23 + 10 unequal charges on the sphere S⁴ with the Yukawa repulsion exp(−2r)/r

33 classical particles lie on the unit sphere in ℝ⁵: 23 of kind A with charge q = 1 and 10 of kind B with charge q = 3. A pair at chord distance r has the energy qq′ times exp(−2r)/r. Enclose the lowest total energy E₀.

Bounds are rounded outwards (lower ones down, upper ones up). Unless stated otherwise, gaps come from the printed bounds.

Write exp(−2r)/r as f(t), with t = x·y = 1 − r²/2. The zonal polynomials of S⁴ are P₁ = t, P₂ = (5t² − 1)/4, P₃ = (7t³ − 3t)/4, P₄ = (21t⁴ − 14t² + 1)/8, … By the addition theorem, Σ_ij z_i z_j P_k(t_ij) ≥ 0 for any weights z.

First take z = q. Then any h = Σ c_k P_k ≤ f with c₁, c₂, … ≥ 0 gives E₀ ≥ [2809c₀ − 113h(1)]/2, as Σq = 53 and Σq² = 113. That is the Delsarte–Yudin problem for M = 2809/113 ≈ 24.858 equal particles. If their low multipoles vanished, a particle's partners would have Σ t^j = M⟨t^j⟩ − 1, with the uniform average ⟨t^j⟩, that is −1, 3.9717, −1, 1.1307, −1, … The best h of degree m touches f at the nodes t of their Gauss or Radau rule, with weights w, and proves 56.5 Σ w f. The table uses the unrounded t and w.
m | t (w) | f(t) | lower bound
1 | −0.042 (23.86) | 0.03861 | 52.0
2 | −1 (3.63), 0.130 (20.23) | 0.009158, 0.05420 | 63.8
3 | −0.517 (10.07), 0.305 (13.79) | 0.01762, 0.08022 | 72.52
4 | −1 (0.61), −0.431 (10.62), 0.332 (12.62) | 0.009158, 0.02007, 0.08568 | 73.46

A single h touches f at the same t for all pairs, whatever their charges. Instead give pairs of the kinds a and b their own h_ab = c_ab + Σ G_k[a, b] P_k ≤ f. If the matrices G_k are positive semidefinite, each multipole term T_k = ½ Σ_ij q_i q_j G_k[a_i, a_j] P_k(t_ij) is nonnegative, and E is a constant plus Σ_pairs qq′(f − h_ab) + Σ T_k. A certificate of degree 4, checked in interval arithmetic, is
h_AA = 0.073234 + 0.15749 P₁ + 0.16475 P₂ + 0.12323 P₃ + 0.05189 P₄
h_AB = 0.070094 + 0.13816 P₁ + 0.13086 P₂ + 0.07933 P₃ + 0.02466 P₄
h_BB = 0.065767 + 0.12121 P₁ + 0.10395 P₂ + 0.05107 P₃ + 0.01172 P₄
The G_k pass an exact positivity test, with determinants 1.2×10⁻⁶, 1.4×10⁻⁶, 1.1×10⁻⁷, 3.5×10⁻⁸. The constant is qq′c_ab for each pair, less ½q² Σ_k G_k[a, a] for each particle:
E₀ ≥ 253 × 0.073234 + 690 × 0.070094 + 405 × 0.065767 − 11.5 × 0.49736 − 45 × 0.28795 = 74.851307.

Semidefinite programs give the best certificates. The middle columns are the dual optimum's nearest shell with at least 0.05 partners, as t (partners), and are uncertified.
degree | A around A | A around B | B around B | lower bound | seconds
1 | 0.001 (22) | −0.037 (23) | −0.076 (9) | 52.1 | 0.07
2 | 0.199 (19.16) | 0.137 (18.75) | 0.071 (8.04) | 64.0 | 0.1
4 | 0.508 (9.26) | 0.343 (11.65) | 0.192 (6.16) | 74.860 | 0.2
5 | 0.518 (9.04) | 0.363 (10.14) | 0.196 (6.66) | 75.233 | 0.3
6 | 0.512 (8.31) | 0.369 (11.16) | 0.205 (5.76) | 75.321 | 0.4
10 | 0.512 (8.85) | 0.368 (10.42) | 0.208 (6.12) | 75.323 | 0.6
18 | 0.512 (8.85) | 0.368 (10.42) | 0.208 (6.13) | 75.323 | 0.99

The best of 800 numerical descents has its nearest pairs in these ranges (up to four in a row).
pairs | t (partners) | energy of all such pairs
A around A | 0.6 to 0.43 (8.61), 0.33 to 0.3 (0.43), 0.21 (0.17), 0.11 to −0.38 (10.17) | 19.2752
A around B | 0.46 to 0.35 (8.2), 0.25 to 0.22 (0.6), 0.06 to 0.04 (1), −0.15 to −0.61 (12.2) | 35.6294
B around B | 0.28 to 0.17 (6.4), 0.11 (0.2), −0.56 to −0.63 (2.4) | 20.7692
So 75.323 ≤ E₀ ≤ 75.674. Relative to the correlation energy (the 46.54 saved over random positions), the gap is 4.8% with a single h of degree 4, and with matrices 51% at degree 1, 25% at 2, 1.7% at 4, 0.95% at 5, 0.76% at 6, 0.75% at 10 and 0.75% at 18.

From unrounded values, the last gap comes from f − h on AB pairs (38%), T₆ (15%), f − h on AA pairs (13%), T₅ (9%) and other terms, each no larger (25% in all). In the degree-18 certificate, the top eigenvectors of G₁, G₂, …, times the charges, weight a B 2.55, 2.22, 1.72, 1.02, 0.07, −1.26 times as much as an A, against the charge ratio 3.